Lower bounds from smaller clusters, for charges (+5, −2, −1, −1, −1) of masses (5, 5, 3, 2, 1)

Five point charges move in continuous three-dimensional space, with H = Σ pᵢ²/2mᵢ + Σᵢ<ⱼ qᵢqⱼ/rᵢⱼ and ħ = 1. Particles 1 to 5 have charges +5, −2, −1, −1, −1 and masses 5, 5, 3, 2, 1. E is the bottom of the spectrum, at zero total momentum. Labels such as 12 name groups of particles. Bound E by splitting H.

Bounds are rounded outwards (lower ones down, upper ones up). Gaps, and percentages of them, come from the printed numbers.

If H is split into pieces, E is at least the sum of their ground energies. An attraction −g/r with kinetic energy νk²/2, where the momentum k is conjugate to the separation, has the ground energy −g²/(2ν). An isolated pair has ν = 1/mᵢ + 1/mⱼ:
attracting pairs | g | ν | energy alone
12 | 10 | 0.4 | −125
13 | 5 | 8/15 | −23.44
14 | 5 | 0.7 | −125/7
15 | 5 | 1.2 | −10.42

Drop the repulsions (23, 24, 25, 34, 35, 45) and divide each particle's kinetic energy equally among its attractions. Rounded down, the pairs get ν₁₂ = 0.25; ν₁₃ = 0.3833; ν₁₄ = 0.55; ν₁₅ = 1.05, so E ≥ −½[100/0.25 + 25/0.3833 + 25/0.55 + 25/1.05] ≥ −267.25. Better, particle 1 gives all to 12. Then ν₁₂ = 0.4; ν₁₃ = 1/3; ν₁₄ = 0.5; ν₁₅ = 1, and E ≥ −½[100/0.4 + 25/(1/3) + 25/0.5 + 25/1] = −200.00.

At zero total momentum p₁ can be eliminated, and any combination Σcₙpₙ with cⱼ − cᵢ = 1 (and c₁ = 0) is conjugate to the separation of i and j. A semidefinite program picks
k₁₂ = p₂ + 0.41p₃ + 0.422p₄ + 0.441p₅, ν₁₂ = 0.395
k₁₃ = 0.076p₂ + p₃ + 0.162p₄ + 0.187p₅, ν₁₃ = 0.46
k₁₄ = 0.044p₂ + 0.09p₃ + p₄ + 0.117p₅, ν₁₄ = 0.615
k₁₅ = 0.014p₂ + 0.033p₃ + 0.037p₄ + p₅, ν₁₅ = 1.097
To three decimals, Σνk² is 0.399p₂² + 0.533p₃² + 0.699p₄² + 1.198p₅² + 0.4p₂·p₃ + 0.4p₂·p₄ + 0.399p₂·p₅ + 0.399p₃·p₄ + 0.4p₃·p₅ + 0.4p₄·p₅, and twice the kinetic energy is 0.4p₂² + 0.533p₃² + 0.7p₄² + 1.2p₅² + 0.4p₂·p₃ + 0.4p₂·p₄ + 0.4p₂·p₅ + 0.4p₃·p₄ + 0.4p₃·p₅ + 0.4p₄·p₅. Unrounded, the latter minus the former is positive semidefinite. So E ≥ −½[100/0.395 + 25/0.46 + 25/0.615 + 25/1.097] ≥ −185.48.

A triple can also keep part of a repulsion. Each takes a positive part of the kinetic form, which fixes its three ν (rounded here, with their shares of the isolated values; the rest of each is spent in triples that lack that pair). Its energy is at least inf (hφ)/φ for its Hamiltonian h and any φ > 0 (Barta). Here log φ is a polynomial of 255 terms in compactified distances, and Bernstein expansions verify the infimum. With optimized shares:
123: potential −5.6/r₁₂ − 3.15/r₁₃ + 2/r₂₃, with ν₁₂ = 0.2237 (56%), ν₁₃ = 0.2662 (50%), ν₂₃ = 0.2332 (44%). Its pair 12 alone would have −70.09, and the triple is above −74.049.
124: potential −3.6/r₁₂ − 2.7/r₁₄ + 2/r₂₄, with ν₁₂ = 0.1440 (36%), ν₁₄ = 0.2470 (35%), ν₂₄ = 0.2114 (30%). Its pair 12 alone would have −45.00, and the triple is above −46.576.
125: potential −0.8/r₁₂ − 2.3/r₁₅ + 2/r₂₅, with ν₁₂ = 0.03201 (8.0%), ν₁₅ = 0.26862 (22%), ν₂₅ = 0.24257 (20%). Its pair 12 alone would have −9.997, and the triple is above −10.262.
134: potential −1.25/r₁₃ − 1.6/r₁₄ + 1/r₃₄, with ν₁₃ = 0.1594 (30%), ν₁₄ = 0.2673 (38%), ν₃₄ = 0.2649 (32%). Its pair 13 alone would have −4.901, and the triple is above −6.188.
135: potential −0.6/r₁₃ − 1.35/r₁₅ + 1/r₃₅, with ν₁₃ = 0.08398 (16%), ν₁₅ = 0.38269 (32%), ν₃₅ = 0.35657 (27%). Its pair 15 alone would have −2.381, and the triple is above −2.397.
145: potential −0.7/r₁₄ − 1.35/r₁₅ + 1/r₄₅, with ν₁₄ = 0.1428 (20%), ν₁₅ = 0.4673 (39%), ν₄₅ = 0.4544 (30%). Its pair 15 alone would have −1.950, and the triple is above −1.963.
So E ≥ −74.049 − 46.576 − 10.262 − 6.188 − 2.397 − 1.963 ≥ −141.44.

From above, 300 correlated Gaussians give E ≤ −140.55, in ball arithmetic. Relative to that energy:
pieces | E ≥ | gap | seconds
pairs, equal shares | −267.25 | 90% | –
pairs, tuned shares | −200.00 | 42% | –
pairs, mixed momenta | −185.48 | 32% | 0.04
triples | −141.44 | 0.63% | 120
Thus −141.44 ≤ E ≤ −140.55, from the row for triples. Triples close 98% of the gap that pairs leave.

The rest is uncertified. The triples' own trial energies add up to −141.04, so up to about 45% of their gap comes from bounding them, and the rest from the splitting. With the repulsions dropped, the best triples would give about −184. In the Gaussian state the repulsion is 12.5 (23), 8.08 (24), 2.62 (25), 3.07 (34), 1.22 (35) and 1.11 (45), or 64% of the pairs' gap of 44.93. Each triple's mean in that state exceeds its bound. The last column is the loss, relative to |E|, of the best splitting without that triple and its copies.
triple | mean | excess, over all copies | loss without it
123 | −73.788 | 0.261 | 12%
124 | −46.326 | 0.250 | 8.1%
125 | −10.160 | 0.102 | 3.7%
134 | −6.055 | 0.133 | 2.4%
135 | −2.329 | 0.068 | 1.2%
145 | −1.893 | 0.070 | 0.98%

The relaxations' optimal ⟨1/r⟩, beside the Gaussian state's:
pairs | coupling | pairs' optimum | triples' optimum | Gaussians
12 | −10 | 25.3 | 25 | 24.9
13 | −5 | 10.9 | 6.8 | 6.67
14 | −5 | 8.13 | 4.3 | 4.17
15 | −5 | 4.56 | 1.5 | 1.31
23 | +2 | dropped | 6.2 | 6.25
24 | +2 | dropped | 4.0 | 4.04
25 | +2 | dropped | 1.4 | 1.31
34 | +1 | dropped | 2.9 | 3.07
35 | +1 | dropped | 1.2 | 1.22
45 | +1 | dropped | 1.1 | 1.11